Sharing the kinetic energy among the terms of the potential −2/r^(3/2) + 2r^(3/2) + r⁶ in four dimensions

In the continuum in four dimensions, H = −∇² + V(r) (ħ = 1, mass ½), with V(r) = −2/r^(3/2) + 2r^(3/2) + r⁶. Bound the lowest level E for ℓ = 0, ℓ = 2 and ℓ = 4 by splitting H into three one-term problems. Errors, in brackets, are relative to the kinetic energy.

Bounds are rounded outwards (lower ones down, upper ones up), and the scaled levels ε are rounded down. Errors come from the printed numbers.

Give each term a share x of T = −∇². The lowest level of a sum is at least the sum of the lowest levels, which by scaling are 16ε/x³ for −2/r^(3/2), 2^(4/7) x^(3/7) ε for 2r^(3/2) and x^(3/4) ε for r⁶. Each ε is the level for coefficients of unit size. It depends on λ, where the centrifugal term is (λ² − ¼)/r². Validated node counts bound ε from below. The best shares make ⟨T⟩ equal in the pieces' own ground states. Next, λ²/r² can have its own shares y, so that a piece's kinetic part is proportional to x(−d²/dr² − 1/(4r²)) + yλ²/r², and its own λ is λ√(y/x). The best y make the pieces agree on ⟨1/r²⟩ too. Moments are uncertified, as is a piece's slack, which is its energy in the true state minus its lowest level. Errors are measured from the middle of the true level's interval.

For ℓ = 0, λ = 1, and the true level has 3.920 < E < 3.921, ⟨T⟩ ≈ 6.90 and ⟨1/r²⟩ ≈ 4.10. With ε = −0.0178006, 3.49335 and 6.29849, equal shares give −7.690 + 3.242 + 2.763, or E ≥ −1.69 (81%), and ⟨T⟩ ≈ 69.2, 4.17 and 6.22. Shares 0.599, 0.147 and 0.254 give −1.325 + 2.282 + 2.254, or E ≥ 3.21 (10%), with ⟨T⟩ ≈ 6.64, 6.65 and 6.65, and ⟨1/r²⟩ ≈ 4.96, 3.42 and 2.91. With both kinds of share:
term | x | y | own λ | ε | level | ⟨1/r²⟩ | share of slack
−2/r^(3/2) | 0.23 | 0.7687 | 1.8282 | −0.000992439 | −1.305 | 4.29 | 62%
2r^(3/2) | 0.21 | 0.0933 | 0.66655 | 2.97326 | 2.263 | 4.30 | 6%
r⁶ | 0.56 | 0.138 | 0.49642 | 4.32534 | 2.800 | 4.30 | 32%
This sums to E ≥ 3.75 (2.5%), so y removes 76% of the error. The radial function exp(−½(r/b)²) has ⟨H⟩ ≈ 2/b² − 1.8128/b^(3/2) + 3.21672b^(3/2) + 24b⁶. At b = 0.558 that is 6.423 − 4.349 + 1.341 + 0.724, so E ≤ 4.14 (3.2%). The radial function exp(−½(r/b)^1.7) has ⟨H⟩ ≈ 1.41943/b² − 1.4696/b^(3/2) + 4.16753b^(3/2) + 81.559b⁶. At b = 0.458 that is 6.7668 − 4.7413 + 1.2917 + 0.7528, so E ≤ 4.07 (2.2%).

For ℓ = 2, λ = 3, and the true level has 16.5321 < E < 16.5322, ⟨T⟩ ≈ 13.0 and ⟨1/r²⟩ ≈ 1.03. With ε = −0.0000746152, 6.4089 and 16.0508, equal shares give −0.03 + 5.95 + 7.04, or E ≥ 12.9 (28%), and ⟨T⟩ ≈ 0.290, 7.65 and 15.8. Shares 0.129, 0.132 and 0.739 give −0.556 + 3.999 + 12.793, or E ≥ 16.23 (2.3%), with ⟨T⟩ ≈ 12.9, 13.0 and 13.0, and ⟨1/r²⟩ ≈ 1.29, 1.10 and 0.998. With both kinds of share:
term | x | y | own λ | ε | level | ⟨1/r²⟩
−2/r^(3/2) | 0.014 | 0.156 | 10.014 | −0.0000000849746 | −0.4955 | 1.02
2r^(3/2) | 0.095 | 0.148 | 3.7445 | 7.43392 | 4.0283 | 1.04
r⁶ | 0.891 | 0.696 | 2.6515 | 14.1541 | 12.9805 | 1.03
This sums to E ≥ 16.513 (0.15%), so y removes 94% of the error. The radial function r² exp(−½(r/b)^2.5) has ⟨H⟩ ≈ 6.53378/b² − 1.17958/b^(3/2) + 3.87314b^(3/2) + 25.3939b⁶. At b = 0.71 that is 12.9613 − 1.9717 + 2.3171 + 3.2530, so E ≤ 16.560 (0.21%).

For ℓ = 4, λ = 5, and the true level has 29.75236 < E < 29.75237, ⟨T⟩ ≈ 22.1 and ⟨1/r²⟩ ≈ 0.705. With ε = −0.00000449113, 9.1124 and 28.3157, equal shares give −0.002 + 8.46 + 12.42, or E ≥ 20.8 (41%), and ⟨T⟩ ≈ 0.0175, 10.9 and 27.9. Shares 0.0559, 0.0961 and 0.848 give −0.411 + 4.962 + 25.022, or E ≥ 29.57 (0.83%), with ⟨T⟩ ≈ 22.1, 22.1 and 22.1, and ⟨1/r²⟩ ≈ 0.825, 0.745 and 0.696. With both kinds of share:
term | x | y | own λ | ε | level | ⟨1/r²⟩
−2/r^(3/2) | 0.0051 | 0.0633 | 17.615 | −0.00000000313415 | −0.37803 | 0.703
2r^(3/2) | 0.058 | 0.107 | 6.7912 | 11.4227 | 5.00987 | 0.705
r⁶ | 0.9369 | 0.8297 | 4.7053 | 26.3697 | 25.11164 | 0.705
This sums to E ≥ 29.7434 (0.041%), so y removes 95% of the error. The radial function r⁴ exp(−½(r/b)^2.6) has ⟨H⟩ ≈ 11.43039/b² − 0.921085/b^(3/2) + 4.70791b^(3/2) + 45.6049b⁶. At b = 0.719 that is 22.1107 − 1.5108 + 2.8703 + 6.3006, so E ≤ 29.771 (0.084%).